Stretching zero-point energy of 3,3-difluorooxetane

Consider the 4 bonds to hydrogen of 3,3-difluorooxetane (SMILES FC1(F)COC1), leaving out all other motion: 1, 2, 3 and 4 are C–H (1.103 Å, a = 1.95 Å⁻¹). With Δrᵢ a bond's extension and aᵢ its Morse parameter, let xᵢ = aᵢΔrᵢ ∈ ℝ, pᵢ = −i∂/∂xᵢ and yᵢ = 1 − exp(−xᵢ). Wilson's kinetic matrix and B3LYP/def2-SVP force constants, rounded and without couplings under 0.4%, give symmetric matrices g and f. In cm⁻¹, H = p·gp + y·fy, with

p·gp = 68.9(p₁² + p₂² + p₃² + p₄²) − 3.7(p₁p₂ + p₃p₄),
y·fy = 34500(y₁² + y₂² + y₃² + y₄²) + 510(y₁y₂ + y₃y₄).

Bound its lowest eigenvalue E. All claims are about this model, not about experiment.

Bounds, including any figure marked "at least", are rounded outwards (lower ones down, upper ones up); within lower bounds, ε and d·η/2 are rounded up, and the bonds' energies down, while the full N is shrunk slightly. The percentages below come from the printed numbers.

Uncoupled, each bond would be a Morse oscillator with energy √(gᵢᵢfᵢᵢ) − gᵢᵢ/4, in all 4·1524.5435 = 6098.1740. Since |2gᵢⱼpᵢpⱼ| ≤ ε(gᵢᵢpᵢ² + gⱼⱼpⱼ²) for ε = |gᵢⱼ|/√(gᵢᵢgⱼⱼ), and likewise for f, paying for the cross terms leaves the shares (0.973, 0.973, 0.973, 0.973) of the gᵢᵢ and (0.992, 0.992, 0.992, 0.992) of the fᵢᵢ. So E ≥ 4·1497.95 = 5991.8, and with one quantum in bond 1 the next level is at least 8887.16.

Completing a square with any vector field F(x) gives p·gp ≥ div F − F·g⁻¹F. Take F = N(y − η) for a matrix N with diagonal d, so that div F = Σdᵢ(1 − yᵢ), and put η = f⁻¹d/2. What remains is a quadratic form, and

E ≥ tr N − d·η/2 whenever f − Nᵀg⁻¹N ⪰ 0.

For N = diag(1526.5, 1526.5, 1526.5, 1526.5) that matrix has the pivots 656, 3.59, 656, 3.59, and E ≥ 6106 − 67.05. The choice N = √(gf) makes the matrix vanish. Its trace is half the sum of the harmonic frequencies 3053.1, 3053.1, 3113.1, 3113.1, which before their rounding is at least 6166.1698. It has d = (1541.54, 1541.54, 1541.54, 1541.54) and η = (0.0222, 0.0222, 0.0222, 0.0222), whose unrounded values give d·η/2 ≤ 68.3745. A rounded version that passes the test exactly is N = [1541.53, −15, 0, 0; −15, 1541.53, 0, 0; 0, 0, 1541.53, −15; 0, 0, −15, 1541.53], which gives 6097.746.

From above, take the product of exp(−bᵢ(1 − mᵢ)xᵢ + bᵢyᵢ), with b = (22.38, 22.38, 22.38, 22.38) and means ⟨y⟩ = m = (0.0222, 0.0222, 0.0222, 0.0222). Its energy is 3015.500 (kinetic) + 3014.665 (variances) + 68.515 (m·fm). Ritz's method multiplies it by polynomials in y. Each distance below is to the best opposite bound, 6097.802193 or 6097.802195, relative to the anharmonic correction 68.3745.

method | bound | distance | time
N diagonal | ≥ 6038.95 | 86% | 20 ms
N on bonds that meet (8 entries) | ≥ 6097.7953 | 0.010% | 20 ms
N full (16 entries) | ≥ 6097.7953 | 0.010% | 1 ms
degree 0 (1 function) | ≤ 6098.68 | 1.3% | 20 ms
degree 2 (15 functions) | ≤ 6097.816 | 0.020% | 20 ms
degree 4 (70 functions) | ≤ 6097.802208 | 2.2×10⁻⁵% | 30 ms
degree 6 (210 functions) | ≤ 6097.802195 | 2.9×10⁻⁶% | 50 ms

Temple's inequality, with the variance 0.001061 at degree 6 and the next level's bound 8887.16, gives E ≥ 6097.802193. That beats the full N. So 6097.802193 ≤ E ≤ 6097.802195 for 3,3-difluorooxetane, and the uncoupled value is too high by at least 0.37.

Forcing some entries of N to zero, and maximizing its trace again, shows what the 3 kinds of pair with the largest |NᵢⱼNⱼᵢ| are worth; the loss is the fall in the lower bound. Couplings are relative to the geometric mean of the diagonal, and the correlation of the y's is the Ritz state's.

pairs | bonds | in g | in f | correlation | loss
(1,2) (3,4) | C–H, C–H | −0.027 | 0.007 | −0.017 | 59
(1,3) (2,4) | C–H, C–H | 0 | 0 | −1×10⁻¹¹ | <0.3
(1,4) (2,3) | C–H, C–H | 0 | 0 | −1×10⁻¹¹ | <0.3

For other masses, recalculate the full N, and the Ritz value at degree 6 with b and m adapted to the new g. A deuteron on bond 1 makes g₁₁ = 37.12 and 5695.3809 ≤ E ≤ 5695.3884.

Gaps and ratios use the printed bounds unless stated. Intermediate decimals and uncertified values are each rounded from full precision. The final lower bound is from Temple's inequality. The rounded N that is printed proves less.